The lowest energy per electron in the attractive Hubbard model on the cubic lattice of linked octahedra

Spin-½ electrons move on an infinite three-dimensional lattice with sites A, B, C, D, E and F in each cell. Each cell's bonds, with the far end's cell offset in brackets, are of two types:
  α: A–B, A–C, A–E, A–F, B–C, B–D, B–F, C–D, C–E, D–E, D–F, E–F
  β: A–D(1,0,0), B–E(0,1,0), C–F(0,0,1)
Each site has five bonds.

  H = −Σ_bonds t T_ij + Σ_sites U d_i,

with T_ij = Σ_σ (c†_iσ c_jσ + h.c.), n_i = n_i↑ + n_i↓ and d_i = n_i↑ n_i↓. Here t = 1 and U = −4. What is the least x = x_c for which H + xN ≥ 0 at every electron number N? Then −x_c is the infimum of the energy per electron.

Bounds are rounded outwards (lower ones down, upper ones up), and Lanczos's values of Δ up. Percentages come from the printed bounds.

A lower bound on x_c. A pair of energy Δ shows that x_c ≥ −Δ/2. Apply c†_A↑ c†_A↓ + c†_B↑ c†_B↓ + c†_C↑ c†_C↓ + c†_D↑ c†_D↓ + c†_E↑ c†_E↓ + c†_F↑ c†_F↓, summed over the cells R with phase exp(ik·R) at k = (0, 0, 0), to the empty lattice. Lanczos's recursion from this state has the diagonal elements −4, −3.2, −78/85, −471/476, ≈−3.8458 and squared couplings 20, 21.76, 2240/289, 17323/784. Numbers marked ≈ are rounded from exact fractions, which the later steps use. Two vectors give Δ = −3.6 − √(0.16 + 20) ≤ −8.0899, and further ones −9.4348, −9.5840 and −9.7115.
A larger basis has every configuration, up to translation, that H reaches in a few steps from a pair within one site. With 90 of them, the lowest Δ is about −9.437 at k = (0, 0, 0), −9.394 at (0, 0, π/2), −9.347 at (0, 0, π), −9.301 at (0, π, π/2), −9.250 at (0, π, π), −9.226 at (2π/3, 2π/3, 2π/3) and −9.142 at (π, π, π). At k = (0, 0, 0) the proved bounds are:
steps | configurations | x_c is at least
1 | 36 | 4.1248
2 | 90 | 4.7183
3 | 222 | 4.8109
4 | 444 | 4.8701
5 | 786 | 4.9108
One electron at k = (0, 0, 0) has energy at most −5.0000, so x_c ≥ 5, which is better.

An upper bound. Spread the terms of one cell of H + xN over equivalent places in a cluster operator h, or in several (I, II, …). The whole is then a positive sum of symmetric copies of these, so if the empty state is lowest in each, it is an exact ground state. The table has the least x for which this was proved, with each type of term's total shared equally and with the shares optimized. In equal sharing, each of several clusters counts once for every symmetric copy that it has per cell. All sites are equivalent. Sites are named by position, so B100 is site B of cell (1,0,0).
row | sites | bonds | equal weights | optimized | excess over 5 | seconds
(a) | A000 B000; A000 D100 | 1α; 1β | 6.100 | 6.100 | 22% | <0.1
(b) | A000 B000 E010 | 1α 1β | 7.222 | 5.798 | 16% | <0.1
(c) | A000 B000 C000 F001 | 3α 1β | 6.323 | 5.630 | 13% | <0.1
(d) | A000 B000 C000 D000 F001 | 5α 1β | 6.132 | 5.524 | 10% | <0.1
(e) | A000 B000 C000 D000 E000 F001 | 8α 1β | 5.951 | 5.450 | 9.0% | 0.2
(f) | A000 B000 C000 D000 E000 F000 F001 | 12α 1β | 5.742 | 5.400 | 8.0% | 0.7
(g) | A000 B000 C000 D000 E000 F000 F001 E010 | 12α 2β | 6.008 | 5.359 | 7.2% | 3

Row (a), with sites numbered from 1 as listed, has bonds α 12 in I and β 12 in II. At x = 6.1, take
  h on I = −12 T_12 − 19.2(d_1 + d_2)/2 + 29.28(n_1 + n_2)/2.
  h on II = −3 T_12 − 4.8(d_1 + d_2)/2 + 7.32(n_1 + n_2)/2.
With 1, 2, … electrons the lowest levels are all positive: about 2.64, 0.005, 22.32, 39.36 on I; 0.66, 0.001, 5.58, 9.84 on II. So x_c ≤ 6.1.

Row (b) has bonds α 12, β 23. At x = 5.8, take
  h = −12 T_12 − 3 T_23 − 10.017 d_1 − 16.331 d_2 + 2.348 d_3 + 14.282 n_1 + 19.563 n_2 + 0.955 n_3.
The levels are all positive: about 0.005, 0.01, 2.34, 5.97, 29.50, 45.60. So x_c ≤ 5.8. The table's 5.798 has a separate certificate, not shown, with less rounded coefficients.

Row (d) has bonds α 12 13 23 24 34, β 35. At x = 5.53, take
  h = −0.813(T_12 + T_24)/2 − 7.347(T_13 + T_34)/2 − 3.84 T_23 − 3 T_35 − 5.121(d_1 + d_4)/2 − 3.216 d_2 − 14.21 d_3 − 1.453 d_5 + 8.34(n_1 + n_4)/2 + 4.903 n_2 + 17.11 n_3 + 2.827 n_5.
The levels are all positive: about 0.56, 0.01, 2.66, 4.39, 7.83, 9.89, 14.13, 16.51, 33.16, 42.36. So x_c ≤ 5.53. The table's 5.524 has a separate certificate.

Row (e) has bonds α 12 13 15 23 24 34 35 45, β 36. At x = 5.45, take
  h = −0.019(T_12 + T_15 + T_24 + T_45)/4 − 11.981(T_13 + T_23 + T_34 + T_35)/4 − 3 T_36 − 7.467(d_1 + d_2 + d_4 + d_5)/4 − 14.674 d_3 − 1.859 d_6 + 12.027(n_1 + n_2 + n_4 + n_5)/4 + 17.673 n_3 + 3 n_6.
The levels are all positive: about 0.40, 0.001, 2.59, 3.87, 6.48, 7.78, 10.45, 11.71, 14.45, 15.66, 32.57, 41.40. So x_c ≤ 5.45.

Row (g) is best, and equal weights reach only 5.742. Result: 5 ≤ x_c ≤ 5.359. So no larger complex can lie more than 0.359 per electron below the best of the trial states. The upper bound comes from row (g), by a separate certificate that is not shown.